When does the finite-range well (1 − 2r)²/r first bind in the s wave? Pointwise and averaged bounds

Take H = −∇² − g v(r) (ħ = 1, mass ½) in the continuum in three dimensions, with v(r) = (1 − 2r)²/r for r < 1 and v = 0 beyond. Bound states with ℓ = 0 appear at g = g₁, g₂, …. Write the radial function at zero energy as f, and bound g₁ by iterating from f₀ = 1. Compare the start 1 − r/2, and the case of ℓ = 1.

Bounds are rounded outwards (lower ones down, upper ones up), and Temple's parameter ρ is rounded down. Errors and gaps come from the printed numbers.

Let h = Gf be the bounded solution of −h″ − 2h′/r = v f on r ≤ 1 with h′(1) = −h(1), which joins on to the radial function 1/r outside. G has a positive kernel and eigenvalues 1/gⱼ, so g₁ lies between the extremes of f/Gf for any positive f (Collatz–Wielandt). Put fₙ₊₁ = Gfₙ.

v f₀ = 1/r − 4 + 4r
f₁ = 1/3 − r/2 + 2r²/3 − r³/3
f₀/f₁ has its minimum 1/(1/3) = 3 at r = 0, and has its maximum 1/(1/6) = 6 at r = 1.
v f₁ = 1/(3r) − 11/6 + 4r − 5r² + 4r³ − 4r⁴/3
f₂ = 7/90 − r/6 + 11r²/36 − r³/3 + r⁴/4 − 2r⁵/15 + 2r⁶/63
f₁/f₂ has its minimum (1/3)/(7/90) = 30/7 ≈ 4.2857 at r = 0, and has its maximum (1/6)/(2/63) = 21/4 = 5.25 at r = 1.
v f₂ = 7/(90r) − 43/90 + 77r/60 − 20r²/9 + 101r³/36 − 37r⁴/15 + 493r⁵/315 − 208r⁶/315 + 8r⁷/63
f₃ = 1291/79380 − 7r/180 + 43r²/540 − 77r³/720 + r⁴/9 − 101r⁵/1080 + 37r⁶/630 − 493r⁷/17640 + 26r⁸/2835 − 4r⁹/2835
f₂/f₃ has its minimum (7/90)/(1291/79380) = 6174/1291 ≈ 4.7823 at r = 0, and has its maximum (2/63)/(281/45360) = 1440/281 ≈ 5.1246 at r = 1. Then f₄ is found in the same way, but not written out.

G is symmetric, so aᵢ₊ⱼ = ∫₀¹ r² v fᵢ fⱼ dr depends only on i + j, and each aₖ/aₖ₊₁ is a Rayleigh quotient above g₁.
a₀ = 1/2 − 4/3 + 1 = 1/6 ≈ 0.1666667
a₁ = 1/6 − 11/18 + 1 − 1 + 2/3 − 4/21 = 2/63 ≈ 0.03174603, a₀/a₁ = 21/4 = 5.25
a₂ = 7/180 − 43/270 + 77/240 − 4/9 + 101/216 − 37/105 + 493/2520 − 208/2835 + 4/315 = 281/45360 ≈ 0.006194885, a₁/a₂ = 1440/281 ≈ 5.124555
a₃ = 11857/9729720 ≈ 0.001218637, a₂/a₃ = 120549/23714 ≈ 5.083453
a₄ ≈ 0.00024039916, a₃/a₄ = 69719160/13753417 ≈ 5.069225

Temple's inequality needs a number ρ ≤ g₂. Here Tr G = ∫₀¹ r v dr = 1/3 ≈ 0.33333, so g₁ ≤ a₁/a₂ ≤ 5.125 gives g₂ ≥ 1/(1/3 − 1/5.125) ≥ 7.23. With ρ = 7.23, g₁ ≥ (ρaₖ₊₁ − aₖ)/(ρaₖ₊₂ − aₖ₊₁) if the numerator is positive, and k = 0 gives about 0.0628571/0.0130430. The row for fₙ gives the extremes of fₙ₋₁/fₙ, and then Temple's lower and Rayleigh's upper bound from the unrounded moments up to a₂ₙ, each pair with its relative gap.

iterate | least ratio | greatest | gap/g₁ | Temple | Rayleigh | gap/g₁
f₁ | 3.00 | 6.00 | 59% | 4.81 | 5.125 | 6.2%
f₂ | 4.28 | 5.25 | 19% | 5.035 | 5.0693 | 0.68%
f₃ | 4.78 | 5.125 | 6.8% | 5.0585 | 5.06255 | 0.080%
f₄ | 4.963 | 5.084 | 2.4% | 5.06124 | 5.06174 | 0.0099%

A validated node count gives 5.0616189 < g₁ < 5.0616190, and g₂ ≈ 14.52. Measured from the middle of that interval, the last step divided the least ratio's error by 2.9 and Rayleigh's by 7.7. Knowing g₂ ≥ 14.5 would raise Temple's bound at f₂ to 5.061576, and cut its error from 0.53% to 0.00085%.

Starting instead from f₀ = 1 − r/2:
v f₀ = 1/r − 9/2 + 6r − 2r²
f₁ = 1/4 − r/2 + 3r²/4 − r³/2 + r⁴/10
f₀/f₁ has its minimum 1/(1/4) = 4 at r = 0, and has an interior maximum just below 5.73 at r ≈ 0.46.
v f₁ = 1/(4r) − 3/2 + 15r/4 − 11r²/2 + 51r³/10 − 12r⁴/5 + 2r⁵/5
f₂ = 73/1400 − r/8 + r²/4 − 5r³/16 + 11r⁴/40 − 17r⁵/100 + 2r⁶/35 − r⁷/140
f₁/f₂ has its minimum (1/4)/(73/1400) = 350/73 ≈ 4.7945 at r = 0, and has an interior maximum just below 5.098 at r ≈ 0.72.
a₀ = 1/2 − 5/3 + 33/16 − 1 + 1/6 = 1/16 = 0.0625
a₁ = 1/8 − 13/24 + 9/8 − 59/40 + 157/120 − 99/140 + 1/5 − 1/45 = 31/2520 ≈ 0.01230159, a₀/a₁ = 315/62 ≈ 5.080645
a₂ = 17/7000 ≈ 0.002428571, a₁/a₂ = 775/153 ≈ 5.065359
So a₁/a₂ gives g₁ ≤ 5.0654, an error of 0.075% instead of 1.3%, and f₁/f₂ lies between 4.79 and 5.098, a gap of 6.1% instead of 19%.

For ℓ = 1, the radial function is r f, −h″ − 4h′/r = v f with h′(1) = −3h(1), and aᵢ₊ⱼ = ∫₀¹ r⁴ v fᵢ fⱼ dr. From f₀ = 1:
v f₀ = 1/r − 4 + 4r
f₁ = 1/9 − r/4 + 2r²/5 − 2r³/9
f₀/f₁ has its minimum 1/(1/9) = 9 at r = 0, and has its maximum 1/(7/180) = 180/7 ≈ 25.714 at r = 1.
v f₁ = 1/(9r) − 25/36 + 83r/45 − 127r²/45 + 112r³/45 − 8r⁴/9
f₂ = 41/5400 − r/36 + 5r²/72 − 83r³/810 + 127r⁴/1260 − 14r⁵/225 + 4r⁶/243
f₁/f₂ has its minimum (1/9)/(41/5400) = 600/41 ≈ 14.634 at r = 0, and has its maximum (7/180)/(31/17010) = 1323/62 ≈ 21.339 at r = 1.
a₀ = 1/4 − 4/5 + 2/3 = 7/60 ≈ 0.1166667
a₁ = 1/36 − 5/36 + 83/270 − 127/315 + 14/45 − 8/81 = 31/5670 ≈ 0.005467372, a₀/a₁ = 1323/62 ≈ 21.33871
a₂ = 3643/14033250 ≈ 0.0002595977, a₁/a₂ = 76725/3643 ≈ 21.06094
a₃ ≈ 0.000012349295, a₂/a₃ = 6819696/324419 ≈ 21.02126
a₄ ≈ 5.8774246×10⁻⁷, a₃/a₄ ≈ 21.01141
Tr G² = 23/8100 ≈ 0.0028395 and g₁ ≤ a₁/a₂ ≤ 21.07 allow ρ = 41.2. Temple's quotient at f₂ is about 0.000249193/0.0000118657, so the moments give 21.0011 ≤ g₁ ≤ 21.0115, while f₁/f₂ lies between 14.6 and 21.34. These gaps are 0.050% and 32% of the node count's g₁ ≈ 21.01.